Local energies of the spin-½ XXZ bond-alternating chain with a staggered field along z

Each cell n ∈ ℤ has spins aₙ and bₙ of length ½ (ħ = 1), and

H = Σₙ [aˣₙbˣₙ + aʸₙbʸₙ + 0.25 (aᶻₙbᶻₙ + aᶻₙ) − 0.5 (bˣₙaˣₙ₊₁ + bʸₙaʸₙ₊₁) − 0.125 bᶻₙaᶻₙ₊₁ − 0.25 bᶻₙ].

Bound the ground-state energy per cell, e, by Barta's inequality with Jastrow functions.

Bounds are rounded outwards (lower ones down, upper ones and ⟨H⟩ up), but a fraction's decimal after ≈ is rounded to the nearest. Gaps come from the printed bounds.

Turning a₁, b₂, a₃, b₄, … by π about z leaves no positive off-diagonal element. The ground state is then nonnegative, so for any ψ > 0, e is an average of the local energy Hψ/ψ per cell over configurations, and at least its minimum. A pattern lists the sites in the order a₁, b₁, a₂, … and repeats.

For ψ = 1 the local energy is 0.03125 on ↑↑, −0.53125 on ↑↓, −1.03125 on ↓↑, −0.25 on ↑↑↑↓, −65/96 on ↑↑↓↑↓↑ and −71/96 on ↑↓↓↑↓↑, and a search of all patterns finds nothing lower than −1.03125.

For ψ = Πₙ u^(bᶻₙ), lowering aᶻₙ and raising bᶻₙ multiplies ψ by u; lowering bᶻₙ and raising aᶻₙ₊₁, by u⁻¹.

pattern | local energy | at u = 7/5
↑↑ | 0.03125 | 0.0313
↑↓ | 0.21875 − 0.75u | −0.83125
↓↑ | −0.28125 − 0.75u⁻¹ | −0.8170
↑↑↑↓ | 0.125 − 0.375u | −0.4000
↑↓↑↓↓↑ | 1/96 − (1/6)u⁻¹ − (5/12)u | −0.6920

Each piece of the local energy depends on at most two consecutive spins, so a configuration is a path through overlapping words, and the lowest is a cycle. The table shows a few, including the lowest from a search of them all, the pattern ↑↓, so e ≥ −0.83125.

For ψ = Πₙ u^(bᶻₙ) v^(2 aᶻₙbᶻₙ), lowering aᶻₙ and raising bᶻₙ multiplies ψ by u; lowering bᶻₙ and raising aᶻₙ₊₁, by u⁻¹ v^(−2aᶻₙ + 2bᶻₙ₊₁).

pattern | local energy | at u = 3/2, v = 3/5
↑↑ | 0.03125 | 0.0313
↑↓ | 0.21875 − 0.5u − 0.25uv² | −0.6663
↓↑ | −0.28125 − 0.5u⁻¹ − 0.25u⁻¹v² | −0.6746
↑↑↑↓ | 0.125 − 0.375u | −0.4375
↑↑↓↓ | 0.09375 − 0.125(u⁻¹v⁻² + uv⁻²) | −0.6586
↑↓↓↑ | −0.09375 − 0.25(u⁻¹ + u) | −0.6354
↑↑↑↓↓↓ | 0.09375 − (1/12)uv⁻² − (1/6)u | −0.5035

With words of four spins, the search finds no cycle below the pattern ↓↑, so e ≥ −1619/2400 ≈ −0.6746.

A matrix-product state of bond dimension 16 gives e ≤ −0.64209. Each row below optimizes one factor for every product of z components of its type, but for the conserved total, whose factor affects only ⟨H⟩ and is tuned for that. Distances count places in the order above. The factors printed above were simplified, so a row of the same type can do better. A gap is the distance to −0.64209 as a fraction of |e| ≈ 0.64209.

products | factors | e ≥ | gap | some lowest patterns | ⟨H⟩ in ψ | time without ⟨H⟩
one site | 1 | −0.822 | 28% | ↑↓, ↓↑ | −0.406 | 0.01 s
pairs, distance ≤ 1 | 3 | −0.658 | 2.5% | ↑↓, ↓↑, ↑↑↓↓ | −0.538 | 0.01 s
pairs, distance ≤ 2 | 5 | −0.658 | 2.5% | ↑↓, ↓↑, ↑↑↓↓ | −0.537 | 0.01 s
pairs, distance ≤ 3 | 7 | −0.6503 | 1.3% | ↑↓, ↓↑, ↑↑↓↓ | −0.566 | 0.01 s
pairs, distance ≤ 4 | 9 | −0.6503 | 1.3% | ↑↓, ↓↑, ↑↑↓↓ | −0.566 | 0.03 s
pairs, distance ≤ 5 | 11 | −0.6494 | 1.1% | ↑↓, ↓↑, ↑↑↓↑↓↓ | −0.577 | 0.1 s
pairs, distance ≤ 6 | 13 | −0.6494 | 1.1% | ↑↓, ↓↑, ↑↑↑↑↓↓↓↓ | not computed | 0.4 s
degree ≤ 4, distance ≤ 2 | 7 | −0.658 | 2.5% | ↑↓, ↓↑, ↑↑↓↓ | −0.537 | 0.01 s
degree ≤ 4, distance ≤ 3 | 15 | −0.6446 | 0.39% | ↑↓, ↓↑, ↑↑↓↓ | −0.578 | 0.03 s

So local energies and that state give −0.6446 ≤ e ≤ −0.64209. The lower bound comes from the optimized factors of the row “degree ≤ 4, distance ≤ 3”, by a separate certificate that is not printed. For comparison, locally translation-invariant density matrices on eight spins give e ≥ −0.64259 (0.2 s), a gap of 0.00050, which is 5.0 times narrower than the 0.00251 of local energies. Altogether, with those density matrices, −0.64259 ≤ e ≤ −0.64209.